Error bounds on the quadrupole moment Θ_xx of ozone

Ozone, O₃, lies in the yz plane, with z pointing from O along the bisector of its two equal bonds. It has O–O′ = 1.25 Å and ∠O′OO′ = 118°. Ĥ is the Coulomb Hamiltonian of 16 electrons (8 more are frozen) in 11 orbitals: 2b₂² 4a₁² 5a₁² 3b₂² 1b₁² 4b₂² 6a₁² 1a₂² of Hartree–Fock (RHF) in cc-pVDZ, and the 3 virtual combinations closest to the STO-3G space. Its rounded integrals define a finite-basis problem, not the continuum one. Energies are in mEh, with totals counted from E(RHF) = −224.273 Eh. The Fock levels are 2b₂ −1450 (73% on O′), 4a₁ −1084 (61% on O′), 5a₁ −840 (52% on O′), 3b₂ −802 (73% on O′), 1b₁ −795 (61% on O), 4b₂ −559 (99% on O′), 6a₁ −542 (81% on O′), 1a₂ −483 (100% on O′), 2b₁ 5 (61% on O′), 7a₁ 425 (64% on O′) and 5b₂ 531 (55% on O′). Percentages are uncertified weights of orbitals on sets of like atoms and, below, of vectors in excitations i → a of the RHF determinant (only the largest are listed).

ψ is the lowest of 2351 ¹A₁ states (in C₂v), and A is the quadrupole moment Θ_xx, ½Σq(3x² − r²) over all charges q, about the centre of nuclear charge (in ea₀²). Operators are projected on these states. Enclose ⟨A⟩ in ψ from the means E, a and standard deviations σ, Δ of Ĥ, A in trial states φ: configuration interaction truncated by excitation rank. A sharp floor under the second level may be used. Bounds are rounded outwards. Widths are taken from the printed bounds; other table entries, intermediate steps and diagnostics use unrounded values.

As an exception, ratios quoted in the text come from the printed numbers. Bounds on sin θ are rounded up, and the worst-case cos θ down.

The one-electron matrix of A has the rounded eigenvalues −0.42, 0.58, 0.7, 1.01, 1.15, 1.3, 1.48, 2.46, 2.56, 3.53, 3.7, and the nuclei and frozen electrons add −26.49. Filling the unrounded ones from either end with 8 pairs gives A₋ = −10 ≤ A ≤ A₊ = 8. Shell by shell, RHF gives −26.487 (nuclei and frozen electrons) + 2×1.438 (2b₂) + 2×2.012 (4a₁) + 2×1.913 (5a₁) + 2×2.426 (3b₂) − 2×0.002 (1b₁) + 2×2.641 (4b₂) + 2×2.271 (6a₁) + 2×1.304 (1a₂) ≈ 1.52. The determinant's Δ² = 2×0.992² (3b₂ → 5b₂) + 2×0.895² (4a₁ → 7a₁) + 2×0.825² (5a₁ → 7a₁) + 2×0.790² (1b₁ → 2b₁) + 2×0.283² (6a₁ → 7a₁) + … ≈ 2.53², and its σ² = 579² is 13% 3b₂ 1b₁ → 2b₁ 5b₂, 9.8% 1a₂² → 2b₁² and 7.4% 5a₁ 1b₁ → 2b₁ 7a₁. The second ¹A₁ level (57% 6a₁² → 2b₁²), rounded down, is β = 15. A verified Cholesky factorization of Ĥ − β plus a rank-one term proves that only ψ lies below it (this step needs the whole matrix, and is not timed below).

Write ψ = φ cos θ + χ sin θ, with χ ⊥ φ. Any admixture of levels above β adds to the spread of φ's energy, so (Temple, Eckart) tan θ ≤ σ/(β − E), which for CISDT is 173.8/(15 + 194.5): at worst, sin θ = 0.639 and cos θ = 0.7692. If B ⪰ 0 has mean b in φ, Cauchy–Schwarz gives ⟨B⟩ ≥ ⟨ψ|B|φ⟩²/b ≥ (b cos θ − Δ sin θ)²/b for a positive bracket (Weinhold). Here a = 1.43 and Δ = 2.139. For B = A + 10 the bracket is 11.43×0.7692 − 2.139×0.639 = 7.43, so ⟨A⟩ ≥ −10 + 7.43²/11.43 ≈ −5.2. For B = 8 − A the bracket is 6.57×0.7692 − 2.139×0.639 = 3.69, so ⟨A⟩ ≤ 8 − 3.69²/6.57 ≈ 6.0.

The same steps for each trial state, with the milliseconds taken to find it, give:
φ | dimension | ms | E | σ | a | Δ | sin θ ≤ | lower | upper
RHF | 1 | <0.1 | 0.0 | 579 | 1.52 | 2.53 | 1.00 | A₋ | A₊
CISD | 94 | 0.8 | −181.1 | 238 | 1.38 | 2.19 | 0.773 | −7.4 | 7.1
CISDT | 445 | 11 | −194.5 | 174 | 1.43 | 2.14 | 0.639 | −5.2 | 6.0
CISDTQ | 1269 | 220 | −205.0 | 55.9 | 1.41 | 2.10 | 0.247 | −0.3 | 2.8
CISDTQ5 | 2031 | 1100 | −205.8 | 18.8 | 1.41 | 2.10 | 0.0847 | 0.97 | 1.81

Every interval contains the RHF value, 1.5201, so the direction of the correlation shift is not decided. ⟨A⟩ is positive, as CISDTQ5 is the first to prove. The width at CISDTQ5 is 7.6 times 0.111, the distance from RHF's 1.520 to the uncertified true 1.409.

Diagonalization (uncertified) gives E₀ = −205.91 and ⟨A⟩ = 1.409, and locates the slack. For some of the trial states, the table compares the bound on sin θ that an exact E₀ would allow with the true value, and then shows what the error χ is made of and how much it changes ⟨A⟩:
φ | E − E₀ | Eckart's √((E − E₀)/(β − E₀)) | true sin θ | χ | unsigned cosine of χ and (A − a)φ | linear term, sin 2θ ⟨χ, Aφ⟩ | ⟨A⟩ − a
CISDT | 11 | 0.23 | 0.074 | 82% quadruples | 0.059 | −0.019 | −0.019
CISDTQ | 0.88 | 0.064 | 0.017 | 82% 5-fold excitations | 0.0015 | −0.00011 | −0.00025
CISDTQ5 | 0.083 | 0.020 | 0.0046 | 97% 6-fold excitations | 0.016 | −0.00030 | −0.00031

At CISDTQ, the bound on sin θ is 15 times the truth: it allows for an error only 221 above E₀, while the root-mean-square excitation is 3260. For CISDTQ, (A − a)φ is 80% singles and χ mainly 5-fold excitations, and taking the two as parallel overstates the linear term 670-fold.

With CISDTQ5's sin θ ≤ 0.0847, other observables are bounded too:
observable | range | RHF | a | Δ | lower | upper
kinetic energy, ½Σp² over the 16 active electrons (in Eh) | [42, 57.1] | 43.21 | 43.78 | 1.88 | 43.46 | 44.20
dipole moment μ_z, Σqz over all charges q, about the centre of nuclear charge (in D) | [−14.6, 12.4] | −0.8 | −0.6 | 2.65 | −1.2 | 0.0

Varying ∠O′OO′, with new orbitals, CISDTQ5 gives:
∠O′OO′ | β − E | σ | sin θ ≤ | range | a | Δ | lower | upper
90° | 106 | 19.6 | 0.182 | [−7.5, 6.1] | 1.3 | 1.51 | 0.5 | 2.1
118° | 221 | 18.8 | 0.0847 | [−10, 8] | 1.41 | 2.10 | 0.97 | 1.81
140° | 175 | 18.1 | 0.103 | [−11.5, 10.1] | 1.4 | 2.53 | 0.7 | 2.1
160° | 100 | 16.2 | 0.160 | [−12.4, 11.5] | 1.3 | 2.79 | 0.0 | 2.4